An exciton in a dielectric quantum well

Both carriers lie in the midplane of a slab of width L = 1, with 4 times its surroundings' permittivity, so v = 1/r + 2Σ 0.6ⁿ/√(r² + n²) over n ≥ 1. In excitonic units the relative motion in the continuum plane has H = −½∇² + V, with V = −v. Enclose E, the third level with angular momentum m = 0.

Bounds are rounded outwards (lower ones down, upper ones up), and coefficients so as to lower each tangent and raise the parabola. Gaps and percentages come from the printed numbers.

Near 0, v ≈ 1/r + 1.833, and far out v ≈ 4/r − 15/r³. Since V ≥ −4/r, the Coulomb level with two nodes, n = 5/2, gives E ≥ −4²/(2·2.5²) = −32/25. V is convex in 1/r, so it lies above its tangent at r = 2.5, −0.304 − 2.479/r. Hence E ≥ −0.304 − 2.479²/(2·2.5²) ≥ −0.796. V is concave in r², so it lies below the parabola −0.789 + 0.005063r² that touches at r = 7. Its frequency is ω = √0.010126, so E ≤ −0.789 + 5ω ≤ −0.285.

Some values, each from the unrounded v:
r | r·v | V | tangent | parabola
0.1 | 1.18 | −11.8 | −25.1 | −0.789
0.5 | 1.85 | −3.69 | −5.26 | −0.788
1 | 2.43 | −2.43 | −2.78 | −0.784
2 | 3.06 | −1.53 | −1.54 | −0.769
3 | 3.37 | −1.12 | −1.13 | −0.743
5 | 3.66 | −0.732 | −0.800 | −0.662
7 | 3.79 | −0.541 | −0.658 | −0.541
10 | 3.88 | −0.388 | −0.552 | −0.283
20 | 3.97 | −0.198 | −0.428 | 1.24

Temple's E ≥ ⟨H⟩ − variance/(ρ − ⟨H⟩) needs a floor ρ under all but three levels of m = 0. The tangent at r = 4.1, with n = 7/2, gives −0.134 − 3.015²/(2·3.5²) ≥ −0.506. Counting nodes in a staircase below V gives ρ = −0.386.

Lehmann's and Ritz's bounds from (1 + (α − 2)r)exp(−αr), with a geometric sequence of α chosen afresh in each row. The moments (uncertified) are Ritz's, and the variance is that of the mixture with the highest Temple bound. Gaps are relative to the binding at the best upper bound.
functions | first α | ratio | ⟨r⟩ | ⟨v⟩ | variance | lower | upper | gap/binding | seconds, given the α
3 | 0.63 | 2 | 4.82 | 1.01 | 0.0025 | −0.616 | −0.603 | 0.021 | 0.09
4 | 0.9 | 1.2 | 4.67 | 1.01 | 3.8e-4 | −0.6087 | −0.6074 | 0.0021 | 0.04
5 | 0.9 | 1.2 | 4.59 | 1.02 | 2.1e-5 | −0.607919 | −0.607860 | 9.7e-5 | 0.04
7 | 0.5 | 1.3 | 4.57 | 1.02 | 1.1e-5 | −0.607913 | −0.607898 | 2.5e-5 | 0.05
10 | 0.5 | 1.3 | 4.57 | 1.02 | 8.5e-8 | −0.60790069 | −0.60790035 | 5.6e-7 | 0.06

So −0.60790069 ≤ E ≤ −0.60790035. Half of the variance comes from r < 2.3 with three functions, and from r < 14 with 10. Relative to the binding energy, the earlier lower bounds fall short of the best upper one by 111% (Coulomb) and 31% (tangent).

Some low levels:
m, level | tangent | parabola | lower | upper
0, 1 | −3.795 | −2.007 | −3.68393 | −3.68392
1, 1 | −1.394 | −1.031 | −1.28881 | −1.28880
0, 2 | −1.394 | −0.626 | −1.14917 | −1.14916
2, 1 | −0.796 | −0.626 | −0.75409 | −0.75408
1, 2 | −0.796 | −0.411 | −0.66741 | −0.66740
0, 3 | −0.796 | −0.285 | −0.60791 | −0.60790
So 2p lies at least 0.139 below 2s, with which 1/r makes it degenerate. The first two s levels' upper bounds give binding energies in the ratio 3.2, against 9 for 1/r.